Interstitial ordering on the triangular lattice, with V₁, V₂, V₃ and W

The infinite triangular lattice consists of the integer points (x, y), with metric R² = x² + xy + y². Each site has an occupation n = 0 or 1, and H = Σ V nᵢnⱼ + Σ W nᵢnⱼnₖ, counting each pair once, with couplings labelled by symmetry class. The particles model guest atoms in one gallery of a layered host, ignoring any lower symmetry of the host. W acts on every image of the equilateral triangle (0,0), (1,0), (0,1) (2 per site).

class | R² | example | pairs per site
1 | 1 | (0,0) to (1,0) | 3
2 | 3 | (0,0) to (1,1) | 3
3 | 4 | (0,0) to (2,0) | 3

Bound the least energy per site E₀ at each filling θ from 0 to 1, for (V₁, V₂, V₃, W) = (5, −4, 3, 2), (6, 4, −3, −2), (20, 1, −4, 6), (−2, 1, 1, −1) and (3, 1, 1, 1).

With spatial averages θ = ⟨n⟩, P = ⟨nᵢnⱼ⟩ and T = ⟨nᵢnⱼnₖ⟩, the energy per site is E = 3V₁P₁ + 3V₂P₂ + 3V₃P₃ + 2WT. An inequality that holds in every state of a small cluster can be averaged over all the cluster's symmetry images. That makes it a linear constraint on these moments in any configuration, periodic or not. Below, a, b, c, … are the values on a cluster's sites, in order, and brackets give the classes of their pairs. Coexisting domains of two structures attain the chord between their points (θ, E). Kanamori's method proves a chord to be E₀ by writing E minus the chord as a sum of nonnegative terms.

For (5, −4, 3, 2), E = 15P₁ − 12P₂ + 9P₃ + 4T. A search of periodic cells suggests these structures, with moments (θ, P₁, P₂, P₃, T):
I: the empty lattice; (0, 0, 0, 0, 0); E = 0
II: particles only where x − y ≡ 0 mod 3 (3-site √3×√3 cell); (1/3, 0, 1/3, 0, 0); E = −4
III: vacancies only where x − y ≡ 0 mod 3 (3-site √3×√3 cell); (2/3, 1/3, 2/3, 1/3, 0); E = 0
IV: the full lattice; (1, 1, 1, 1, 1); E = 16

On the pair a (0,0), b (1,1) [in class 2], L₁ = ⟨b(1−a)⟩ = θ − P₂ ≥ 0.
Chord I–II is exact, as E + 12θ = 12L₁ + 15P₁ + 9P₃ + 4T ≥ 0.
On the right triangle a (0,0), b (2,0), c (0,1) [ac in class 1; bc in 2; ab in 3], the integer N = a+b−c has ⟨N⟩ = θ and ⟨N²⟩ = 3θ − 2P₁ − 2P₂ + 2P₃, so N(N−1) ≥ 0 gives L₂ = θ − P₁ − P₂ + P₃ ≥ 0.
On (0,0), (1,0), (0,1) [all pairs in class 1], (a+b+c−1)(a+b+c−2) ≥ 0 gives L₃ = 1 − 3θ + 3P₁ ≥ 0.
Chord II–III is exact, as E − (12θ − 8) = 3L₁ + 9L₂ + 8L₃ + 4T ≥ 0.
On (0,0), (1,0) [in class 1], L₄ = ⟨(1−a)(1−b)⟩ = 1 − 2θ + P₁ ≥ 0.
On (0,0), (1,0), (0,1) [all pairs in class 1; abc in T], ⟨a(1−b)(1−c) + b(1−a)(1−c) + c(1−a)(1−b)⟩ = 3θ − 6P₁ + 3T, so L₅ = θ − 2P₁ + T ≥ 0.
Chord III–IV is exact, as E − (48θ − 32) = 3L₁ + 9L₂ + 32L₄ + 4L₅ ≥ 0.

So at chemical potential μ the ground state has θ = 1/3 for −12 < μ < 12 and θ = 2/3 for 12 < μ < 48. A linear program at fixed θ also bounds E₀, starting from the range that the one-site moment leaves each term alone (Fréchet's inequalities). At the θ of II and III these already give E₀ ≥ −4 and 0, which they attain. The L add nothing there.

For (6, 4, −3, −2), E = 18P₁ + 12P₂ − 9P₃ − 4T. The candidates are:
I: θ = 0, E = 0
V: particles only at (0,0), with periods (2,0), (0,2) (4-site 2×2 cell); (1/4, 0, 0, 1/4, 0); E = −9/4
VI: particles only where y ≡ 0 mod 2 (2-site cell); (1/2, 1/6, 1/6, 1/2, 0); E = 1/2
VII: vacancies only at (0,0), with periods (2,0), (0,2) (4-site 2×2 cell); (3/4, 1/2, 1/2, 3/4, 1/4); E = 29/4
IV: θ = 1, E = 17

On (0,0), (2,0) [in class 3], L₆ = ⟨b(1−a)⟩ = θ − P₃ ≥ 0.
On the sites of L₅, ⟨ab(1−c) + ac(1−b) + bc(1−a)⟩ = 3P₁ − 3T, so L₇ = P₁ − T ≥ 0.
Chord I–V is exact, as E + 9θ = 9L₆ + 4L₇ + 14P₁ + 12P₂ ≥ 0.
On the sites of L₂, (b+c−a)(b+c−a−1) ≥ 0 gives L₈ = θ − P₁ + P₂ − P₃ ≥ 0.
On the rhombus a (0,0), b (1,0), c (0,1), d (1,1) [ab, ac, bc, bd, cd in 1; ad in 2; abc, bcd in T], L₉ = ⟨abd + acd(1−b) + (1−a)(1−b)(1−c)(1−d)⟩ = 1 − 4θ + 5P₁ + P₂ − 2T ≥ 0.
Chord V–VI is exact, as E − (11θ − 5) = 2L₆ + 7L₈ + 5L₉ + 6T ≥ 0.
On the sites of L₅, L₁₀ = ⟨(1−a)(1−b)(1−c)⟩ = 1 − 3θ + 3P₁ − T ≥ 0.
On the centred triangle a (1,−1), b (−1,0), c (0,0), d (0,1) [ac, bc, cd in 1; ab, ad, bd in 2], N = a+b+c+d has ⟨N⟩ = 4θ and ⟨N²⟩ = 4θ + 6P₁ + 6P₂, so (N−2)(N−3) ≥ 0 gives L₁₁ = 3 − 8θ + 3P₁ + 3P₂ ≥ 0.
Chord VI–VII is exact, as E − (27θ − 13) = 6L₆ + 3L₈ + 4L₁₀ + 3L₁₁ ≥ 0.
On the sites of L₁, L₁₂ = ⟨(1−a)(1−b)⟩ = 1 − 2θ + P₂ ≥ 0.
Chord VII–IV is exact, as E − (39θ − 22) = 6L₄ + 9L₆ + 4L₁₀ + 12L₁₂ ≥ 0.
So θ = 1/4 for −9 < μ < 11, θ = 1/2 for 11 < μ < 27 and θ = 3/4 for 27 < μ < 39. At θ = 1/2 the linear program's bound, with Fréchet's inequalities always kept, drops from 1/2 to 1/6 without L₈. No other single L matters there.

For (20, 1, −4, 6), E = 60P₁ + 3P₂ − 12P₃ + 12T. The candidates are:
I: θ = 0, E = 0
V: θ = 1/4, E = −3
VI: θ = 1/2, E = 9/2
III: θ = 2/3, E = 18
VII: θ = 3/4, E = 51/2
IV: θ = 1, E = 63

Chord I–V is exact, as E + 12θ = 12L₆ + 60P₁ + 3P₂ + 12T ≥ 0.
On the sites of L₂, (a−b+c)(a−b+c−1) ≥ 0 gives L₁₃ = θ + P₁ − P₂ − P₃ ≥ 0.
Chord V–VI is exact, as E − (30θ − 21/2) = (9/2)L₆ + (21/2)L₉ + (15/2)L₁₃ + 33T ≥ 0.
On the rhombus a (0,0), b (1,0), c (0,1), d (1,1) [bc in 1; ad in 2; abc, bcd in T], L₁₄ = ⟨abcd + (1−a)(1−c)(1−d) + c(1−a)(1−b)(1−d)⟩ = 1 − 2θ − P₁ + P₂ + 2T ≥ 0.
Chord VI–III is exact, as E − (81θ − 36) = 3L₃ + 18L₁₀ + 12L₁₃ + 15L₁₄ ≥ 0.
Chord III–VII is exact, as E − (90θ − 42) = 9L₄ + 18L₁₀ + 12L₁₃ + 15L₁₄ ≥ 0.
Chord VII–IV is exact, as E − (150θ − 87) = 84L₄ + 12L₅ + 12L₆ + 3L₁₂ ≥ 0.
So θ = 1/4 for −12 < μ < 30, θ = 1/2 for 30 < μ < 81, θ = 2/3 for 81 < μ < 90 and θ = 3/4 for 90 < μ < 150.

For (−2, 1, 1, −1), E = −6P₁ + 3P₂ + 3P₃ − 2T. The candidates are:
I: θ = 0, E = 0
VIII: particles only where y ≡ 0, 1 mod 4 (4-site cell); (1/2, 1/3, 1/6, 1/6, 1/4); E = −3/2
IV: θ = 1, E = −2

On the sites of L₁₄, L₁₅ = ⟨abd(1−c) + ad(1−b) + bc(1−a)(1−d)⟩ = P₁ + P₂ − 2T ≥ 0.
On a (0,0), b (1,0), c (2,0), d (0,1), e (1,1), f (0,2), add these lines, whose means follow the arrows:
  b + d + e → 3θ
  −(ab + ad + bc + bd + be + ce + de + df + ef) → −9P₁
  ac + af + cf → 3P₃
  abd + bce + bde + def → 4T
Over 2⁶ states the least sum is 0, so L₁₆ = 3θ − 9P₁ + 3P₃ + 4T ≥ 0.
Chord I–VIII is exact, as E + 3θ = 3L₁₅ + L₁₆ ≥ 0.
On (0,0), (1,0), (2,0) [ab, bc in 1; ac in 3], (a−b+c)(a−b+c−1) ≥ 0 gives L₁₇ = θ − 2P₁ + P₃ ≥ 0.
On a (1,−1), b (0,0), c (1,0), d (2,0), e (0,1), add:
  c − (a + d + e) → −2θ
  bc − cd → 0, in class 1
  ad + ae + de → 3P₂
  −(abc + bce) → −2T
Over 2⁵ states the least sum is −1, so L₁₈ = 1 − 2θ + 3P₂ − 2T ≥ 0.
Chord VIII–IV is exact, as E − (−θ − 1) = 3L₁₇ + L₁₈ ≥ 0.
So θ = 1/2 for −3 < μ < −1.

For (3, 1, 1, 1), E = 9P₁ + 3P₂ + 3P₃ + 2T. The candidates are:
I: θ = 0, E = 0
IX: particles only where 2x − y ≡ 0 mod 7 (7-site √7×√7 cell); (1/7, 0, 0, 0, 0); E = 0
X: particles only where x − y ≡ 0 mod 5 (5-site cell); (1/5, 0, 1/15, 0, 0); E = 1/5
II: θ = 1/3, E = 1
XI: particles only where x − y ≡ 0, 1 mod 4 (4-site cell); (1/2, 1/6, 1/3, 1/6, 0); E = 3
III: θ = 2/3, E = 6
XII: vacancies only where x − y ≡ 0 mod 5 (5-site cell); (4/5, 3/5, 2/3, 3/5, 2/5); E = 10
XIII: vacancies only where 2x − y ≡ 0 mod 7 (7-site √7×√7 cell); (6/7, 5/7, 5/7, 5/7, 4/7); E = 83/7
IV: θ = 1, E = 17

Chord I–IX is exact, as E = 9P₁ + 3P₂ + 3P₃ + 2T ≥ 0.
On the centred hexagon a (1,0), b (2,0), c (0,1), d (1,1), e (2,1), f (0,2), g (1,2) [ab, ac, ad, bd, be, cd, cf, de, df, dg, eg, fg in 1; ae, af, bc, bg, cg, ef in 2; ag, bf, ce in 3], N = a+b+c+d+e+f+g has ⟨N⟩ = 7θ and ⟨N²⟩ = 7θ + 24P₁ + 12P₂ + 6P₃, so (N−1)(N−2) ≥ 0 gives L₁₉ = 1 − 7θ + 12P₁ + 6P₂ + 3P₃ ≥ 0.
Chord IX–X is exact, as E − ((7/2)θ − 1/2) = (1/2)L₁₉ + 3P₁ + (3/2)P₃ + 2T ≥ 0.
On a (0,0), b (1,0), c (2,0), d (0,1), e (1,1), f (0,2) [ab, ad, bc, bd, be, ce, de, df, ef in 1; ae, bf, cd in 2; ac, af, cf in 3], N = a+b+c+d+e+f has ⟨N⟩ = 6θ and ⟨N²⟩ = 6θ + 18P₁ + 6P₂ + 6P₃, so (N−1)(N−2) ≥ 0 gives L₂₀ = 1 − 6θ + 9P₁ + 3P₂ + 3P₃ ≥ 0.
Chord X–II is exact, as E − (6θ − 1) = L₂₀ + 2T ≥ 0.
On the sites of L₂₀, N = a+b+c+d+e+f has ⟨N⟩ = 6θ and ⟨N²⟩ = 6θ + 18P₁ + 6P₂ + 6P₃, so (N−2)(N−3) ≥ 0 gives L₂₁ = 1 − 4θ + 3P₁ + P₂ + P₃ ≥ 0.
Chord II–XI is exact, as E − (12θ − 3) = 3L₂₁ + 2T ≥ 0.
On the sites of L₂₀, N = a+b+c+d+e+f has ⟨N⟩ = 6θ and ⟨N²⟩ = 6θ + 18P₁ + 6P₂ + 6P₃, so (N−3)(N−4) ≥ 0 gives L₂₂ = 2 − 6θ + 3P₁ + P₂ + P₃ ≥ 0.
Chord XI–III is exact, as E − (18θ − 6) = 3L₂₂ + 2T ≥ 0.
On the sites of L₂₀, N = a+b+c+d+e+f has ⟨N⟩ = 6θ and ⟨N²⟩ = 6θ + 18P₁ + 6P₂ + 6P₃, so (N−4)(N−5) ≥ 0 gives L₂₃ = 10 − 24θ + 9P₁ + 3P₂ + 3P₃ ≥ 0.
Chord III–XII is exact, as E − (30θ − 14) = 4L₄ + 2L₅ + L₂₃ ≥ 0.
On the sites of L₆, L₂₄ = ⟨(1−a)(1−b)⟩ = 1 − 2θ + P₃ ≥ 0.
On the sites of L₁₉, N = a+b+c+d+e+f+g has ⟨N⟩ = 7θ and ⟨N²⟩ = 7θ + 24P₁ + 12P₂ + 6P₃, so (N−5)(N−6) ≥ 0 gives L₂₅ = 15 − 35θ + 12P₁ + 6P₂ + 3P₃ ≥ 0.
Chord XII–XIII is exact, as E − ((65/2)θ − 16) = 7L₄ + 2L₅ + (3/2)L₂₄ + (1/2)L₂₅ ≥ 0.
Chord XIII–IV is exact, as E − (36θ − 19) = 13L₄ + 2L₅ + 3L₁₂ + 3L₂₄ ≥ 0.
So θ = 1/7 for 0 < μ < 7/2, θ = 1/5 for 7/2 < μ < 6, θ = 1/3 for 6 < μ < 12, θ = 1/2 for 12 < μ < 18, θ = 2/3 for 18 < μ < 30, θ = 4/5 for 30 < μ < 65/2 and θ = 6/7 for 65/2 < μ < 36.

The searches whose results were kept took 0.3 s, with candidate clusters and inequalities already listed.